An SU(N) antiferromagnet on a graph of eight sites and twelve bonds

Each site has one of N colours A, B, …, and Pᵢⱼ swaps two sites. Enclose the lowest eigenvalue E₀ of
  (a) H = 4P₁₂ + 4P₁₃ + 4P₂₄ + 4P₃₄ + 4P₃₅ + P₃₆ + P₄₅ + 4P₄₆ + 4P₅₆ + 3P₅₇ + 4P₆₈ + 4P₇₈, with N = 3
  (b) H = 4P₁₂ + 4P₁₃ + 4P₂₄ + 4P₃₄ + P₃₅ + 4P₃₆ + 4P₄₅ + P₄₆ + 4P₅₆ + 4P₅₇ + 4P₆₈ + 4P₇₈, with N = 4
  (c) H = P₁₂ + P₁₃ + P₂₄ + P₃₄ + P₃₅ + P₃₆ + P₄₅ + P₄₆ + P₅₆ + P₅₇ + P₆₈ + P₇₈, with N = 3
  (d) H = 3P₁₂ + P₁₃ + P₂₄ + 3P₃₄ + P₃₅ + P₃₆ + P₄₅ + P₄₆ + 3P₅₆ + P₅₇ + P₆₈ + 3P₇₈, with N = 3

Bounds are rounded outwards (lower ones down, upper ones up). Percentages come from the rounded numbers as printed.

(a) Each swap is ±1, so E₀ ≥ −41. A group of sites is classified by Young diagrams of at most N rows, written by their row lengths. The sum of the swaps of a new site with the group equals the content of the new box, its column minus its row (Jucys and Murphy). Too few colours forbid the lowest contents. The swaps of two new sites with a group add up to their two contents minus their own swap, which must be 1 if their boxes share a row and −1 if they share a column. Split H into the left sides of
  4(P₁₂ + P₁₃ + P₂₄ + P₃₄) ≥ −8: adding 1 and 4 to {2, 3} gives at least 1 − 2 − 1 from (1, 1), −1 + 0 − 1 from (2)
  P₃₅ + P₃₆ + P₄₅ + P₄₆ ≥ −2: adding 3 and 4 to {5, 6} gives at least 1 − 2 − 1 from (1, 1), −1 + 0 − 1 from (2)
  3(P₅₆ + P₅₇ + P₆₈ + P₇₈) ≥ −6: adding 5 and 8 to {6, 7} gives at least 1 − 2 − 1 from (1, 1), −1 + 0 − 1 from (2)
  P₄₆ + P₅₆ + P₆₈ ≥ −2: site 6's box has content at least 1 − N = −2
  3P₃₅ + 2P₄₆ + P₇₈ ≥ −6
The shared terms add up: 3 + 1 = 4 for P₃₅, P₅₆, P₆₈; 2 + 1 + 1 = 4 for P₄₆; 1 + 3 = 4 for P₇₈. So E₀ ≥ −24.

For an upper bound, take the antisymmetric states of colours ABC on sites 1, 2 and 3; ABC on sites 4, 5 and 6; AB on sites 7 and 8. A swap is −1 within a group, and between groups its mean is the chance that the two colours agree. So ⟨H⟩ = 4·(−1) + 4·(−1) + 4·(1/3) + 4·(1/3) + 4·(1/3) + 1/3 − 1 + 4·(−1) + 4·(−1) + 3·(1/3) + 4·(1/3) + 4·(−1) = −43/3 ≤ −14.3333.

Hence −24 ≤ E₀ ≤ −14.3333, a gap of 35% of the trial energy's depth below the spectrum's mean (at 41/3). Numerically (uncertified) E₀ ≈ −19.8508, so the upper bound has 57% of the slack.

(b) Each swap is ±1, so E₀ ≥ −42. Split H into the left sides of
  3(P₁₂ + P₁₃ + P₂₄ + P₃₄) ≥ −12: adding 1 and 4 to {2, 3} gives at least −2 − 3 + 1 from (1, 1), −1 + 0 − 1 from (2)
  P₂₄ + P₃₄ + P₄₅ + P₄₆ ≥ −3: site 4's box has content at least −3
  3(P₅₆ + P₅₇ + P₆₈ + P₇₈) ≥ −12: adding 5 and 8 to {6, 7} gives at least −2 − 3 + 1 from (1, 1), −1 + 0 − 1 from (2)
  P₃₅ + P₄₅ + P₅₆ + P₅₇ ≥ −3: site 5's box has content at least −3
  P₁₂ + P₁₃ + 4P₃₆ + 2P₄₅ + P₆₈ + P₇₈ ≥ −10
Here 1 + 3 = 4 for P₁₂, P₁₃, P₆₈, P₇₈; 2 + 1 + 1 = 4 for P₄₅; 3 + 1 = 4 for P₂₄, P₃₄, P₅₆, P₅₇. So E₀ ≥ −40.

For an upper bound, take the antisymmetric states of colours ABCD on sites 1, 2, 3 and 4; ABCD on sites 5, 6, 7 and 8. So ⟨H⟩ = 4·(−1) + 4·(−1) + 4·(−1) + 4·(−1) + 1/4 + 4·(1/4) + 4·(1/4) + 1/4 + 4·(−1) + 4·(−1) + 4·(−1) + 4·(−1) = −59/2 = −29.5.

Hence −40 ≤ E₀ ≤ −29.5, a gap of 26% of the trial energy's depth below the spectrum's mean (at 21/2).

(c) Each swap is ±1, so E₀ ≥ −12. Split H into the left sides of
  P₁₂ + P₁₃ + P₂₄ + P₃₄ ≥ −2: adding 1 and 4 to {2, 3} gives at least 1 − 2 − 1 from (1, 1), −1 + 0 − 1 from (2)
  P₃₅ + P₃₆ + P₄₅ + P₄₆ ≥ −2: adding 3 and 4 to {5, 6} gives at least 1 − 2 − 1 from (1, 1), −1 + 0 − 1 from (2)
  P₅₆ + P₅₇ + P₆₈ + P₇₈ ≥ −2: adding 5 and 8 to {6, 7} gives at least 1 − 2 − 1 from (1, 1), −1 + 0 − 1 from (2)
So E₀ ≥ −6.

For an upper bound, take the antisymmetric states of colours AB on sites 1 and 2; ABC on sites 3, 4 and 5; ABC on sites 6, 7 and 8. So ⟨H⟩ = −1 + 1/3 + 1/3 − 1 − 1 + 1/3 − 1 + 1/3 + 1/3 + 1/3 − 1 − 1 = −4.

Hence −6 ≤ E₀ ≤ −4, a gap of 25% of the trial energy's depth below the spectrum's mean (at 4). Numerically E₀ ≈ −5.0931, so the upper bound has 55% of the slack.

(d) Each swap is ±1, so E₀ ≥ −20. Split H into the left sides of
  P₁₂ + P₁₃ + P₂₄ + P₃₄ ≥ −2: adding 1 and 4 to {2, 3} gives at least 1 − 2 − 1 from (1, 1), −1 + 0 − 1 from (2)
  P₃₄ + P₃₅ + P₄₆ + P₅₆ ≥ −2: adding 3 and 6 to {4, 5} gives at least 1 − 2 − 1 from (1, 1), −1 + 0 − 1 from (2)
  P₃₄ + P₃₆ + P₄₅ + P₅₆ ≥ −2: adding 3 and 5 to {4, 6} gives at least 1 − 2 − 1 from (1, 1), −1 + 0 − 1 from (2)
  P₅₆ + P₅₇ + P₆₈ + P₇₈ ≥ −2: adding 5 and 8 to {6, 7} gives at least 1 − 2 − 1 from (1, 1), −1 + 0 − 1 from (2)
  2P₁₂ + 2P₇₈ ≥ −4
Here 2 + 1 = 3 for P₁₂, P₇₈; 1 + 1 + 1 = 3 for P₃₄, P₅₆. So E₀ ≥ −12.

For an upper bound, take the antisymmetric states of colours AC on sites 1 and 2; BC on sites 3 and 4; AB on sites 5 and 6; BC on sites 7 and 8. So ⟨H⟩ = 3·(−1) + 1/4 + 1/4 + 3·(−1) + 1/4 + 1/4 + 1/4 + 1/4 + 3·(−1) + 1/4 + 1/4 + 3·(−1) = −10.

Hence −12 ≤ E₀ ≤ −10, a gap of 12% of the trial energy's depth below the spectrum's mean (at 20/3). Numerically E₀ ≈ −11.7013, so the upper bound has 85% of the slack.